Anticommuting sets for eight Majorana fermions with seven couplings

The γᵢ are Hermitian, with γᵢγⱼ + γⱼγᵢ = 2δᵢⱼ, and act on 16 states, of both fermion parities. A string is a Hermitian product such as iγ₁γ₂, and squares to 1. Enclose the lowest eigenvalue E₀ of
  (a) H = −iγ₃γ₄ − iγ₅γ₇ + γ₁γ₃γ₄γ₅ − 2γ₂γ₄γ₅γ₇ + γ₂γ₅γ₇γ₈ + 2γ₂γ₆γ₇γ₈ + γ₄γ₆γ₇γ₈
  (b) H = −3iγ₃γ₄ + 3iγ₅γ₇ − 3γ₁γ₃γ₄γ₅ + 3γ₂γ₄γ₅γ₇ + γ₂γ₅γ₇γ₈ − 3γ₂γ₆γ₇γ₈ + 2γ₄γ₆γ₇γ₈

Bounds are rounded outwards (lower ones down, upper ones up). Percentages come from the rounded numbers as printed.

(a) Giving each term its own lowest eigenvalue, E₀ ≥ −9. These terms anticommute:
  iγ₃γ₄ with γ₂γ₄γ₅γ₇, γ₄γ₆γ₇γ₈
  iγ₅γ₇ with γ₁γ₃γ₄γ₅, γ₂γ₆γ₇γ₈, γ₄γ₆γ₇γ₈
  γ₁γ₃γ₄γ₅ with γ₂γ₅γ₇γ₈, γ₄γ₆γ₇γ₈
  γ₂γ₄γ₅γ₇ with γ₂γ₅γ₇γ₈
  γ₂γ₅γ₇γ₈ with γ₂γ₆γ₇γ₈
  γ₂γ₆γ₇γ₈ with γ₄γ₆γ₇γ₈
A sum Σ aP of mutually anticommuting strings squares to Σ a², so it is at least −√(Σ a²). Splitting the terms into such groups,
  −iγ₃γ₄ − 2γ₂γ₄γ₅γ₇ ≥ −√(1 + 4) = −√5
  γ₁γ₃γ₄γ₅ + γ₂γ₅γ₇γ₈ ≥ −√(1 + 1) = −√2
  −iγ₅γ₇ + 2γ₂γ₆γ₇γ₈ + γ₄γ₆γ₇γ₈ ≥ −√(1 + 4 + 1) = −√6
and E₀ ≥ −√2 − √5 − √6 ≥ −6.0998.

Putting a = ⟨P⟩ gives Σ⟨P⟩² ≤ 1 on any such set. These inequalities can be added with weights, even where the sets overlap. The weighted sets
  3 × {iγ₃γ₄, γ₂γ₄γ₅γ₇}
  2 × {γ₁γ₃γ₄γ₅, γ₂γ₅γ₇γ₈}
  1 × {γ₂γ₄γ₅γ₇, γ₂γ₅γ₇γ₈}
  4 × {iγ₅γ₇, γ₂γ₆γ₇γ₈, γ₄γ₆γ₇γ₈}
add up to 3⟨iγ₃γ₄⟩² + 4⟨iγ₅γ₇⟩² + 2⟨γ₁γ₃γ₄γ₅⟩² + 4⟨γ₂γ₄γ₅γ₇⟩² + 3⟨γ₂γ₅γ₇γ₈⟩² + 4⟨γ₂γ₆γ₇γ₈⟩² + 4⟨γ₄γ₆γ₇γ₈⟩² ≤ 10. By Cauchy–Schwarz, with each squared coupling divided by its coefficient in that sum,
  ⟨H⟩² ≤ 10·(1/3 + 1/4 + 1/2 + 4/4 + 1/3 + 4/4 + 1/4) = 110/3,
so E₀ ≥ −6.0554.

For an upper bound, start from the uniform mixture with γ₁γ₃γ₄γ₅ = γ₂γ₆γ₇γ₈ = −1, γ₂γ₄γ₅γ₇ = 1. With c = cos θ and s = sin θ, U = exp(iθG/2) has U†PU = cP + i·sPG if P anticommutes with G. Apply U in turn for
  G = γ₂γ₃γ₅γ₇, c₁ = 15/17, s₁ = 8/17
  G = γ₂γ₅γ₆γ₈, c₂ = 24/25, s₂ = 7/25
  G = iγ₂γ₄, c₃ = 24/25, s₃ = 7/25
  G = iγ₅γ₆, c₄ = 40/41, s₄ = −9/41
Only products of the fixed strings have nonzero means in the starting state, so ⟨iγ₃γ₄⟩ = s₁c₃ = 192/425, ⟨iγ₅γ₇⟩ = s₂c₄ = 56/205, ⟨γ₁γ₃γ₄γ₅⟩ = ⟨γ₂γ₆γ₇γ₈⟩ = −c₂c₃c₄ = −4608/5125, ⟨γ₂γ₄γ₅γ₇⟩ = c₁c₄ = 600/697, ⟨γ₂γ₅γ₇γ₈⟩ = c₂c₃s₄ = −5184/25625, ⟨γ₄γ₆γ₇γ₈⟩ = −c₂s₃c₄ = −1344/5125. This gives ⟨H⟩ = −192/425 − 56/205 − 4608/5125 − 2·(600/697) − 5184/25625 + 2·(−4608/5125) − 1344/5125 ≤ −5.6085.

Hence −6.0554 ≤ E₀ ≤ −5.6085, a gap of 8.0% of the trial energy's depth below the spectrum's mean (at 0). Numerically (uncertified) E₀ ≈ −5.7934, so the lower bound has 59% of the slack. In the numerical ground state the sets have Σ⟨P⟩² ≈ 0.96, 0.85, 0.81, 0.98. Equality in the bound would need, among other things, ⟨γ₂γ₅γ₇γ₈⟩ ≈ −0.55, ⟨γ₄γ₆γ₇γ₈⟩ ≈ −0.41 and ⟨iγ₃γ₄⟩ ≈ 0.55, where that state has −0.36, −0.28 and 0.53.

(b) Term by term, E₀ ≥ −18. Grouping the terms,
  −3iγ₃γ₄ + 3γ₂γ₄γ₅γ₇ ≥ −√(9 + 9) = −3√2
  −3γ₁γ₃γ₄γ₅ + 3iγ₅γ₇ + 2γ₄γ₆γ₇γ₈ ≥ −√(9 + 9 + 4) = −√22
  γ₂γ₅γ₇γ₈ − 3γ₂γ₆γ₇γ₈ ≥ −√(1 + 9) = −√10
and E₀ ≥ −3√2 − √10 − √22 ≥ −12.0954.

The weighted sets
  8 × {iγ₃γ₄, γ₂γ₄γ₅γ₇}
  3 × {γ₁γ₃γ₄γ₅, γ₂γ₅γ₇γ₈}
  4 × {iγ₅γ₇, γ₁γ₃γ₄γ₅, γ₄γ₆γ₇γ₈}
  7 × {iγ₅γ₇, γ₂γ₆γ₇γ₈, γ₄γ₆γ₇γ₈}
add up to 8⟨iγ₃γ₄⟩² + 11⟨iγ₅γ₇⟩² + 7⟨γ₁γ₃γ₄γ₅⟩² + 8⟨γ₂γ₄γ₅γ₇⟩² + 3⟨γ₂γ₅γ₇γ₈⟩² + 7⟨γ₂γ₆γ₇γ₈⟩² + 11⟨γ₄γ₆γ₇γ₈⟩² ≤ 22. By Cauchy–Schwarz,
  ⟨H⟩² ≤ 22·(9/8 + 9/11 + 9/7 + 9/8 + 1/3 + 9/7 + 4/11) = 5855/42,
so E₀ ≥ −11.8070.

For an upper bound, start from the uniform mixture with γ₁γ₃γ₄γ₅ = γ₂γ₆γ₇γ₈ = 1, γ₂γ₄γ₅γ₇ = −1. Apply U in turn for
  G = γ₂γ₃γ₅γ₇, c₁ = 21/29, s₁ = −20/29
  G = γ₁γ₃γ₄γ₇, c₂ = 15/17, s₂ = 8/17
  G = iγ₂γ₄, c₃ = 40/41, s₃ = −9/41
Then ⟨iγ₃γ₄⟩ = −s₁c₃ = 800/1189, ⟨iγ₅γ₇⟩ = −s₂ = −8/17, ⟨γ₁γ₃γ₄γ₅⟩ = ⟨γ₂γ₆γ₇γ₈⟩ = c₂c₃ = 600/697, ⟨γ₂γ₄γ₅γ₇⟩ = −c₁ = −21/29, ⟨γ₂γ₅γ₇γ₈⟩ = 0, ⟨γ₄γ₆γ₇γ₈⟩ = c₂s₃ = −135/697. This gives ⟨H⟩ = −3·(800/1189) + 3·(−8/17) − 3·(600/697) + 3·(−21/29) − 3·(600/697) + 2·(−135/697) ≤ −11.1550.

Hence −11.8070 ≤ E₀ ≤ −11.1550, a gap of 5.8% of the trial energy's depth below the spectrum's mean (at 0). Numerically E₀ ≈ −11.5588, so the upper bound has 62% of the slack. In the ground state the sets have Σ⟨P⟩² ≈ 0.98, 0.86, 1.00, 1.00. Equality in the bound would need, among other things, ⟨γ₄γ₆γ₇γ₈⟩ ≈ −0.34, ⟨γ₂γ₅γ₇γ₈⟩ ≈ −0.62 and ⟨γ₂γ₄γ₅γ₇⟩ ≈ −0.70, where that state has −0.23, −0.43 and −0.66.